Lattice gas on the star lattice, with V₁, V₂, V₄ and V₅

The infinite star lattice has sites (0,−5), (−5,0), (5,0), (3,1), (1,3), (0,5), repeated with periods (4,4) and (−4,8), with metric R² = x² + xy + y². Each site has an occupation n = 0 or 1, and H = Σ V nᵢnⱼ, counting each pair once, with couplings labelled by symmetry class.

class | R² | example | pairs per site
1 | 3 | (5,0) to (3,1) | 1
2 | 4 | (3,1) to (1,3) | 1/2
4 | 25 | (5,0) to (0,5) | 1
5 | 27 | (7,0) to (1,3) | 1

Bound the least energy per site E₀ at each density θ from 0 to 1/2, for (V₁, V₂, V₄, V₅) = (2, −2, 1, 1), (12, 10, 3, −2), (4, 1, −4, 1) and (5, 1, −1, 1).

With spatial averages θ = ⟨n⟩ and P = ⟨nᵢnⱼ⟩, the energy per site is E = V₁P₁ + (1/2)V₂P₂ + V₄P₄ + V₅P₅. An inequality that holds in every state of a small cluster can be averaged over all the cluster's symmetry images. That makes it a linear constraint on these moments in any configuration, periodic or not. Below, a, b, c, … are the values on a cluster's sites, in order, and brackets give the classes of their pairs. Coexisting domains of two structures attain the chord between their points (θ, E). Kanamori's method proves a chord to be E₀ by writing E minus the chord as a sum of nonnegative terms.

For (2, −2, 1, 1), E = 2P₁ − P₂ + P₄ + P₅. A search of periodic cells suggests these structures, with moments (θ, P₁, P₂, P₄, P₅):
I: the empty lattice; (0, 0, 0, 0, 0); E = 0
II: particles only where x ≡ 0 mod 2 (6-site cell); (1/3, 0, 1/3, 0, 0); E = −1/3
III: vacancies only where y ≡ 0 mod 2 (6-site cell); (2/3, 1/3, 2/3, 1/3, 1/3); E = 2/3

On the pair a (3,1), b (1,3) [in class 2], L₁ = ⟨b(1−a)⟩ = θ − P₂ ≥ 0.
Chord I–II is exact, as E + θ = L₁ + 2P₁ + P₄ + P₅ ≥ 0.
On the equilateral triangle a (4,−3), b (7,0), c (1,3) [all pairs in class 5], the integer N = a+b+c has ⟨N⟩ = 3θ and ⟨N²⟩ = 3θ + 6P₅, so (N−1)(N−2) ≥ 0 gives L₂ = 1 − 3θ + 3P₅ ≥ 0.
On a (1,3), b (3,1), c (5,0), d (0,5) [bc, da in class 1; ab in 2; cd in 4], one of a = b, b ≠ c, c ≠ d, d ≠ a must fail. Their failure rates obey (2θ − 2P₂) + 2(1 − 2θ + 2P₁) + (1 − 2θ + 2P₄) ≥ 1, or L₃ = 1 − 2θ + 2P₁ − P₂ + P₄ ≥ 0.
Chord II–III is exact, as E − (3θ − 4/3) = (1/3)L₂ + L₃ ≥ 0.

So at chemical potential μ the ground state has θ = 1/3 for −1 < μ < 3. A linear program at fixed θ also bounds E₀, starting from the range that the one-site moment leaves each term alone (Fréchet's inequalities). At the θ of II these already give E₀ ≥ −1/3, which it attains. The L add nothing there.

For (12, 10, 3, −2), E = 12P₁ + 5P₂ + 3P₄ − 2P₅. The candidates are:
I: θ = 0, E = 0
IV: particles only at (4,−3), (7,0), (1,3), with periods (12,0), (0,12) (18-site cell); (1/6, 0, 0, 0, 1/6); E = −1/3
V: particles only where 5x + y ≡ 1, 4, 8, 17 mod 24 (12-site cell); (1/3, 0, 0, 0, 1/6); E = −1/3
VI: particles only at (3,−4), (−1,−3), (4,−1), (7,0), (−4,1), (1,3), (−3,4), (0,5), (5,7), with periods (12,0), (0,12) (18-site cell); (1/2, 1/6, 0, 0, 1/6); E = 5/3

On (7,0), (1,3) [in class 5], L₄ = ⟨b(1−a)⟩ = θ − P₅ ≥ 0.
Chord I–IV is exact, as E + 2θ = 2L₄ + 12P₁ + 5P₂ + 3P₄ ≥ 0.
On a (1,−4), b (3,−4), c (−1,−3), d (4,−3), e (−3,−1), f (4,−1), g (−4,1), k (3,1), l (−4,3), m (1,3), o (−3,4), p (−1,4), add these lines, whose means follow the arrows:
  2(ac + bd + eg + fk + lo + mp) → 12P₁
  2(ab + ce + df + gl + km + op) → 12P₂
  ag + bk + cd + eo + fp + lm → 6P₄
  −2(af + be + cl + dm + gp + ko) → −12P₅
Over 2¹² states the least sum is −2, so L₅ = 1 + 6P₁ + 6P₂ + 3P₄ − 6P₅ ≥ 0.
Chord IV–V is exact, as E + 1/3 = (1/3)L₅ + 10P₁ + 3P₂ + 2P₄ ≥ 0.
On (4,−1), (5,0), (3,1) [all pairs in class 1], (a+b+c−1)(a+b+c−2) ≥ 0 gives L₆ = 1 − 3θ + 3P₁ ≥ 0.
On a (5,0), b (7,0), c (3,1), d (1,3), e (0,5), add:
  d − (a + c + e) → −2θ
  ac + de → 2P₁
  2ab + cd → 3P₂
  ae → P₄
  −2bd → −2P₅
  ce − ad → 0, in a further class 3, with R² = 13
Over 2⁵ states the least sum is −1, so L₇ = 1 − 2θ + 2P₁ + 3P₂ + P₄ − 2P₅ ≥ 0.
Chord V–VI is exact, as E − (12θ − 13/3) = (10/3)L₆ + L₇ + 2P₂ + 2P₄ ≥ 0.
So θ = 1/6 for −2 < μ < 0 and θ = 1/3 for 0 < μ < 12. At θ = 1/2 the linear program's bound, with Fréchet's inequalities always kept, drops from 5/3 to 1/3 without L₆ and 4/3 without L₇. No other single L matters there.

For (4, 1, −4, 1), E = 4P₁ + (1/2)P₂ − 4P₄ + P₅. The candidates are:
I: θ = 0, E = 0
VII: particles only at (7,−7), (−8,−3), (−4,3), (1,3), (11,4), (1,8), with periods (20,−4), (4,16) (42-site cell); (1/7, 0, 0, 1/7, 0); E = −4/7
VIII: particles only where x + y ≡ 0 mod 5 (30-site cell); (1/5, 0, 1/15, 1/5, 0); E = −23/30
IX: particles only where x ≡ 0, 5, 7 mod 12 (18-site cell); (1/3, 0, 1/3, 1/3, 0); E = −7/6
X: particles only where y ≡ 0, 1, 5, 7, 11, 12 mod 16 (24-site cell); (1/2, 1/6, 1/3, 1/2, 1/6); E = −1

On (5,0), (0,5) [in class 4], L₈ = ⟨b(1−a)⟩ = θ − P₄ ≥ 0.
Chord I–VII is exact, as E + 4θ = 4L₈ + 4P₁ + (1/2)P₂ + P₅ ≥ 0.
On a (0,−5), b (1,−4), c (3,−4), d (−1,−3), e (4,−3), f (−3,−1), g (4,−1), k (−5,0), l (5,0), m (−4,1), o (3,1), p (−4,3), r (1,3), s (−3,4), t (−1,4), u (0,5), add:
  3(b + g + m + t) + a + k + l + u → 16θ
  7(bd + fm + go + rt) + 4(ce + ps) + 2(ad + fk + lo + ru) + ab + gl + km + tu → 48P₁
  4(bc + df + eg + mp + or + st) → 24P₂
  −4(ak + co + de + fs + lu + pr) − 10(bm + gt) → −44P₄
  2(bg + cf + dp + er + mt + os) → 12P₅
  3(ac + el + kp + su) − 3(bf + dm + gr + ot) → 0, in class 3
  ag + bl + kt + mu − (ap + ck + eu + ls) → 0, in a further class 8, with R² = 48
Over 2¹⁶ states the least sum is −4, so L₉ = 1 + 4θ + 12P₁ + 6P₂ − 11P₄ + 3P₅ ≥ 0.
Chord VII–VIII is exact, as E − (−(41/12)θ − 1/12) = (37/12)L₈ + (1/12)L₉ + 3P₁ + (3/4)P₅ ≥ 0.
On (5,0), (3,1), (0,5) [ab in 1; bc in 3; ac in 4], (a+b−c)(a+b−c−1) ≥ 0 gives θ + P₁ − P₄ − P₃ ≥ 0. On a (4,−3), b (4,−1), c (5,0), d (7,0), e (3,1), f (1,3) [bc, be, ce in 1; ab, cd, ef in 2; ac, ae, bd, bf, cf, de in 3; ad, af, df in 5], N = a+b+c+d+e+f has ⟨N⟩ = 6θ and ⟨N²⟩ = 6θ + 6P₁ + 6P₂ + 6P₅ + 12P₃, so (N−1)(N−2) ≥ 0 gives 1 − 6θ + 3P₁ + 3P₂ + 3P₅ + 6P₃ ≥ 0. Adding these two with weights 6 and 1 cancels P₃ and leaves L₁₀ = 1 + 9P₁ + 3P₂ − 6P₄ + 3P₅ ≥ 0.
Chord VIII–IX is exact, as E − (−3θ − 1/6) = 3L₈ + (1/6)L₁₀ + (5/2)P₁ + (1/2)P₅ ≥ 0.
On (5,0), (3,1), (0,5) [ab in 1; bc in 3; ac in 4], (a+b−c)(a+b−c−1) ≥ 0 gives θ + P₁ − P₄ − P₃ ≥ 0. On a (4,−3), b (4,−1), c (5,0), d (7,0), e (3,1), f (1,3) [bc, be, ce in 1; ab, cd, ef in 2; ac, ae, bd, bf, cf, de in 3; ad, af, df in 5], N = a+b+c+d+e+f has ⟨N⟩ = 6θ and ⟨N²⟩ = 6θ + 6P₁ + 6P₂ + 6P₅ + 12P₃, so (N−2)(N−3) ≥ 0 gives 1 − 4θ + P₁ + P₂ + P₅ + 2P₃ ≥ 0. Adding these two with weights 2 and 1 cancels P₃ and leaves L₁₁ = 1 − 2θ + 3P₁ + P₂ − 2P₄ + P₅ ≥ 0.
Chord IX–X is exact, as E − (θ − 3/2) = (1/6)L₂ + (5/6)L₆ + 3L₈ + (1/2)L₁₁ ≥ 0.
So θ = 1/7 for −4 < μ < −41/12, θ = 1/5 for −41/12 < μ < −3 and θ = 1/3 for −3 < μ < 1. At θ = 1/2 the linear program's bound drops from −1 to −13/12 without L₂, −5/4 without L₆ and −7/6 without L₁₁. No other single L matters there.

For (5, 1, −1, 1), E = 5P₁ + (1/2)P₂ − P₄ + P₅. The candidates are:
I: θ = 0, E = 0
VII: θ = 1/7, E = −1/7
VIII: θ = 1/5, E = −1/6
XI: particles only where x ≡ 3 mod 4 (6-site cell); (1/3, 0, 0, 1/6, 0); E = −1/6
XII: particles only where 2x + y ≡ 4, 5 mod 6 (6-site cell); (1/2, 1/6, 0, 1/3, 1/6); E = 2/3

Chord I–VII is exact, as E + θ = L₈ + 5P₁ + (1/2)P₂ + P₅ ≥ 0.
Chord VII–VIII is exact, as E − (−(5/12)θ − 1/12) = (1/12)L₈ + (1/12)L₉ + 4P₁ + (3/4)P₅ ≥ 0.
Chord VIII–XI is exact, as E + 1/6 = (1/6)L₁₀ + (7/2)P₁ + (1/2)P₅ ≥ 0.
Chord XI–XII is exact, as E − (5θ − 11/6) = (1/6)L₂ + (7/6)L₆ + (1/2)L₁₁ ≥ 0.
So θ = 1/7 for −1 < μ < −5/12, θ = 1/5 for −5/12 < μ < 0 and θ = 1/3 for 0 < μ < 5.

The searches whose results were kept took 1 s.